Nucleation of superconductivity at a surface in a reversing magnetic field

The linearized Ginzburg–Landau operator H = −∂²/∂x² + (−i∂/∂y − A(x))² acts in the continuum half-plane, with ∂ψ/∂x = ½ψ at x = 0. The field B = A′ is 2 for 0 < x < 2, −2 for 2 < x < 4 and 1 for x > 4, and A(0) = 0. Enclose E, the bottom of the spectrum.

Bounds are rounded outwards (lower ones down, upper ones up), and the least values of G and the parabolas' minima are rounded down. Gaps come from the printed numbers.

Here A = 2x, −2x + 8 and x − 4 in turn. For ψ = e^(iky)f(x), the potential for f is (A − k)², with lowest level E(k).

From above, take f = −14 + 9x − x² on 2 < x < 7, and 0 elsewhere.
x | ∫f² | ∫f′² | ∫Af² | ∫A²f²
2 to 4 | 496/15 | 62/3 | 584/15 | 7232/105
4 to 7 | 711/10 | 21 | 1431/20 | 3564/35
The best k is ⟨A⟩ ≈ 1.06064, with energy 0.4000 + 1.6388 − 1.1250, so E ≤ 0.914.

At k = 0.9, for any continuous F, expanding ∫(f′ + Ff)² ≥ 0 bounds E(k) by the least of G = F′ − F² + (A − 0.9)².
x | F | G | least
0 to 0.5 | −0.5 + 0.6x | 1.16 − 3x + 3.64x² | 0.541
0.5 to 1 | −0.48 + 0.56x | 1.1396 − 3.0624x + 3.6864x² | 0.530
1 to 1.5 | 0.72 − 0.64x | −0.3484 − 2.6784x + 3.5904x² | 0.563
1.5 to 2 | 5.46 − 3.8x | −32.8016 + 37.896x − 10.44x² | 0.552
2 to 2.5 | −2.62 + 0.24x | 43.7856 − 27.1424x + 3.9424x² | 0.569
2.5 to 3 | −5.22 + 1.28x | 24.4416 − 15.0368x + 2.3616x² | 0.585
3 to 3.5 | −5.34 + 1.32x | 23.2144 − 14.3024x + 2.2576x² | 0.562
3.5 to 4 | −4.36 + 1.04x | 32.4404 − 19.3312x + 2.9184x² | 0.531
4 to 4.5 | −1.8 + 0.4x | 21.17 − 8.36x + 0.84x² | 0.560
4.5 to 5 | −2.88 + 0.64x | 16.3556 − 6.1136x + 0.5904x² | 0.547
5 to 5.5 | −3.08 + 0.68x | 15.2036 − 5.6112x + 0.5376x² | 0.561
5.5 to 6 | −2.86 + 0.64x | 16.4704 − 6.1392x + 0.5904x² | 0.564
above 6 | −5.02 + x | −0.1904 + 0.24x | 1.249
The boundary term has the right sign, as F(0) = −0.5 ≥ −0.5, so E(0.9) ≥ 0.530, against an uncertified estimate of 0.783.

Outside −2.5 ≤ k ≤ 6.5, |A − k| ≥ 2.5 for 0 ≤ x ≤ 4. Any zero of A − k then has 2.5 magnetic lengths of uniform field on each side. Cut out with Neumann ends, that oscillator starts above 0.98|B|, and the potential is higher everywhere else, so E(k) ≥ 0.98. In between, E(k) − k² is a minimum of functions linear in k, so it's concave and lies above its chords. Fine step potentials bound E(k) at each node:
k | E(k) ≥ | parabola below E back to the last node (rounded) | its minimum
−2.5 | 10.258 | – | –
0.3 | 1.033 | k² − 1.0946k + 1.2714 | 1.033 at 0.3
0.8 | 0.792 | k² − 1.5820k + 1.4176 | 0.791 at 0.79
0.92 | 0.781 | k² − 1.8117k + 1.6013 | 0.780 at 0.91
1 | 0.783 | k² − 1.8950k + 1.6780 | 0.780 at 0.948
1.3 | 0.832 | k² − 2.1367k + 1.9197 | 0.778 at 1.07
1.9 | 0.966 | k² − 2.9767k + 3.0117 | 0.796 at 1.49
2.4 | 0.996 | k² − 4.2400k + 5.4120 | 0.917 at 2.12
3 | 0.999 | k² − 5.3950k + 8.1840 | 0.907 at 2.70
3.8 | 0.999 | k² − 6.8000k + 12.3990 | 0.839 at 3.40
4.7 | 0.999 | k² − 8.5000k + 18.8590 | 0.796 at 4.25
5.6 | 0.999 | k² − 10.3000k + 27.3190 | 0.796 at 5.15
6.5 | 0.999 | k² − 12.1000k + 37.3990 | 0.796 at 6.05
The weakest stretch, 1 to 1.3, gives E ≥ 0.778.

Finite elements at k = 0.942 give E ≤ 0.78170. Adding nodes where the bound is weakest, with each E(k) bounded to five places:
nodes | weakest k | lower | gap/max abs(B) | seconds
2 | 2.51 | −15 | 7.9 | 0.5
4 | 4.75 | −2.1 | 1.4 | 0.8
7 | 3.85 | 0.27 | 0.26 | 1
11 | 0.83 | 0.753 | 0.014 | 2
16 | 0.90 | 0.78155 | 7.5e-5 | 3
With 16 nodes, the parabolas stay above the unrounded upper bound outside [0.8, 1], so any minimizing k lies there.

At k = 0.942, ⟨x⟩ ≈ 4.59, ⟨(A − k)²⟩ ≈ 0.394 and E″ ≈ 0.99, and the regions hold 5.1e-4, 0.2451 and 0.7543 of the state (uncertified). The band dips at least 0.218 below the bulk Landau level 1.